Four spin-½ fermions in a double well, in one dimension

Four spin-½ fermions (ħ = m = 1) move in the continuum on the whole line, in the potential v(x) = −7 exp(−(x + 1.25)²/0.5625) − 6.5 exp(−(x − 1.25)²/0.5625). They have the Gaussian repulsion w(r) = exp(−4r²). E is the lowest singlet, and E′ the lowest triplet.

Bounds, including those on v and orbital energies, are rounded outwards (lower ones down, upper ones up). Gaps come from the printed numbers.

Cutting the line at ±7 with Neumann conditions can only lower E, and v ≥ −0.001 outside. With one, two, three or four particles out there, their repulsion dropped and the rest bounded as below, the energy is at least −13.593 − 0.001 = −13.594, −9.295 − 2 × 0.001 = −9.297, −4.847 − 3 × 0.001 = −4.850 or −4 × 0.001 = −0.004. So a lower bound for |x| < 7 holds on the whole line, up to −13.594.

Inside the cuts, orbitals 1 to 7 have energies of at least −4.847, −4.436, −1.514, −0.956, 0.031, 0.052, 0.269. Dropping w gives E ≥ −2 × 4.847 − 2 × 4.436 = −18.566.

A preliminary trial state gives E ≤ −17.46. Bazley's inequality w ≥ P[P(w + c)⁻¹P]⁻¹P − c holds for any projection P and shift c > 0. If P keeps the orbital products with energy under the cutoff −17.46 + 6c, all others stay at or above −17.46, and a finite matrix gives the bound. Projected singly, the pairs in the orbitals (1,1,2,2), even or odd under exchange, would trade means for harmonic means:
pair | number | ⟨w⟩ | 1/⟨1/(w + 0.3)⟩ − 0.3
(1,1) even | 1 | 0.556 | 0.379
(1,2) odd | 3 | 0.00542 − 0.00488 ≈ 0.00054 | 0.00034
(1,2) even | 1 | 0.00542 + 0.00488 ≈ 0.01030 | 0.00330
(2,2) even | 1 | 0.547 | 0.369
First order is about −18.566 + 0.556 + 3 × 0.00054 + 0.01030 + 0.547 ≈ −17.451. The cutoff −15.66 keeps one singlet and gives −17.801. The best trial state's main configurations in the first eight orbitals have these uncertified weights.
orbitals | energy | in that matrix's lowest state | in the best trial state (hard-wall orbitals)
(1,1,2,2) | −2 × 4.847 − 2 × 4.436 = −18.566 | 1.0000 | 0.9959
(1,2,2,7) | −4.847 − 2 × 4.436 + 0.269 = −13.450 | left out | 0.0003
(2,2,3,3) | −2 × 4.436 − 2 × 1.514 = −11.900 | left out | 0.0003
(1,1,2,7) | −2 × 4.847 − 4.436 + 0.269 = −13.861 | left out | 0.0003
(1,1,4,4) | −2 × 4.847 − 2 × 0.956 = −11.606 | left out | 0.0003
(1,1,3,4) | −2 × 4.847 − 1.514 − 0.956 = −12.164 | left out | 0.0002
(2,2,3,4) | −2 × 4.436 − 1.514 − 0.956 = −11.342 | left out | 0.0002
all others | – | under 0.0005 | 0.0025

Rayleigh–Ritz with walls at ±7 gives upper bounds, and gaps are relative to w's effect, 1.09.
c | cutoff | Neumann states | lower | upper | gap | time
0.3 | −15.66 | 1 | −17.81 | −17.44 | 34% | 40 ms
0.5 | −14.46 | 5 | −17.71 | −17.45 | 24% | 50 ms
1 | −11.46 | 29 | −17.57 | −17.46 | 10% | 80 ms
1.5 | −8.46 | 141 | −17.523 | −17.471 | 4.8% | 0.14 s
2 | −5.46 | 414 | −17.502 | −17.474 | 2.6% | 0.29 s
So −17.502 ≤ E ≤ −17.474. Removing particles in turn (the least spin is lowest, by Lieb–Mattis) leaves three particles in [−13.5846, −13.5802], costing 3.8894 to 3.9218, then two particles in [−9.29439, −9.29437], costing 4.28581 to 4.29023, then one particle in [−4.84691, −4.84690], costing 4.44746 to 4.44749.

The same method encloses the other states.
state | bound without w (inside the cuts) | main orbitals and weight | lower | upper | minus E
lowest triplet | −15.644 | (1,1,2,3), 93% | −14.821 | −14.795 | [2.653, 2.707]
lowest quintet | −11.753 | (1,2,3,4), over 99% | −11.467 | −11.449 | [6.007, 6.053]
The ratio of the quintet's excitation energy to the triplet's lies in [2.219, 2.282].

Other repulsions give:
w | E | E′ − E
0.1 exp(−4r²) | [−18.45344, −18.45306] | [2.90025, 2.90134]
0.25 exp(−4r²) | [−18.2893, −18.2870] | [2.8639, 2.8704]
0.5 exp(−4r²) | [−18.0210, −18.0127] | [2.7957, 2.8180]
1.5 exp(−4r²) | [−17.000, −16.949] | [2.457, 2.591]